Frustrating spins 1 on an 8-site fragment of the face-centred cubic lattice

All 8 sites have spin s = 1. H = Σ J Sᵢ·Sⱼ over 14 bonds:
J = 4 on 3–4, 4–8
J = 3 on 1–4, 2–7, 3–5, 3–7, 5–8, 6–7, 7–8
J = x on 2–3, 2–6, 3–6, 3–8, 5–7
As x rises from 0, bound the first point x* at which the ground state's total spin changes.

Bounds are rounded outwards (lower ones down, upper ones up), and the intercepts and slopes of the states' lines are rounded up. Percentages come from the printed bounds.

Write H = A + xB. For x ≤ 0, Lieb–Mattis applies to the sublattices {1,2,3,6,8} and {4,5,7}, of spins 5×1 = 5 and 3×1 = 3, so S = 2. Let E be the lowest energy with S = 2, and F that of the other 8 sectors. Certified diagonalization (<0.1 s) gives, at x = 0:
S | multiplets | energy ≥ | slope ⟨B⟩ ≤
0 | 91 | −32.880 | 3.339
1 | 232 | −35.240 | 3.993
2 | 280 | −37.036 | 4.606
3 | 238 | −33.260 | 4.161
4 | 154 | −27.070 | 3.959
5 | 76 | −17.784 | 4.096
The 3 sectors left out have energy ≥ −5.441.

Split B into solvable pieces, with S(…) summing spins:
  0.5 S(2,3,6)² ≥ 0
  S₃·S₈ ≥ −1×(1 + 1) = −2
  S₅·S₇ ≥ −1×(1 + 1) = −2
Subtract the squares' s(s+1) terms, 1.5×2 = 3. So B ≥ −2 − 2 − 3 = −7. By Weyl, F ≥ −35.24 − 7x while E's state at x = 0 gives E ≤ −37.035 + 4.606x, so x* ≥ 1.795/11.606 ≥ 0.154.

E and F are concave, so they lie above their chords and below their states' lines ⟨A⟩ + x⟨B⟩. The spin holds while one of E's lines is under F's chords, and has changed once one of F's lines is under E's chords. A coarse scan first finds the spin changed at x = 1.5, so start there.
x = 1.5: E ≥ −30.905 with line −35.315 + 2.941x, and F ≥ −31.633 (S = 1) with line −33.646 + 1.344x.
  −37.035 + 4.606x minus F's chord is −1.795 at 0 and 1.507 at 1.5, so x* ≥ 1.5×1.795/3.302 ≥ 0.81.
  −33.646 + 1.344x minus E's chord is 3.39 at 0 and −0.725 at 1.5, so x* ≤ 1.5×3.39/4.115 ≤ 1.24.
x = 1: E ≥ −32.669 with line −36.64 + 3.972x, and F ≥ −32.377 (S = 1) with line −33.977 + 1.602x.
  [0, 1] is safe: at worst, at 1, −32.668 < −32.377.
  −36.64 + 3.972x minus F's chord is −0.291 at 1 and 0.951 at 1.5, so x* ≥ 1 + 0.5×0.291/1.242 ≥ 1.117.
  −33.977 + 1.602x minus E's chord is 0.294 at 1 and −0.669 at 1.5, so x* ≤ 1 + 0.5×0.294/0.963 ≤ 1.153.
x = 1.17: E ≥ −32.015 with line −36.361 + 3.717x, and F ≥ −32.11 (S = 1) with line −33.904 + 1.534x.
  −36.361 + 3.717x minus F's chord is −0.267 at 1 and 0.09789 at 1.17, so x* ≥ 1 + 0.17×0.267/0.36489 ≥ 1.1243.
  −33.904 + 1.534x minus E's chord is 0.299 at 1 and −0.09422 at 1.17, so x* ≤ 1 + 0.17×0.299/0.39322 ≤ 1.1293.
x = 1.127: E ≥ −32.1755 with line −36.4447 + 3.7883x, and F ≥ −32.1758 (S = 1) with line −33.9254 + 1.5526x.
  −36.4447 + 3.7883x minus F's chord is −0.2794 at 1 and 0.0005141 at 1.127, so x* ≥ 1 + 0.127×0.2794/0.2799141 ≥ 1.1267.
  −33.9254 + 1.5526x minus E's chord is 0.2962 at 1 and −0.0001198 at 1.127, so x* ≤ 1 + 0.127×0.2962/0.2963198 ≤ 1.1270.

So 1.1267 ≤ x* ≤ 1.1270. The width is 0.027% of the lower end, and Weyl's bound reached 14% of that end. To first order in x, S = 1 would cross at (−35.24 + 37.036)/(4.606 − 3.993) ≈ 2.93. Classical spins start to cant near 1.00. Further diagonalization finds a ground state with S = 1 at x = 1.13 and 1.5; S = 0 at x = 3 and 4.5; S = 1 at x = 6, 9, 15 and 30.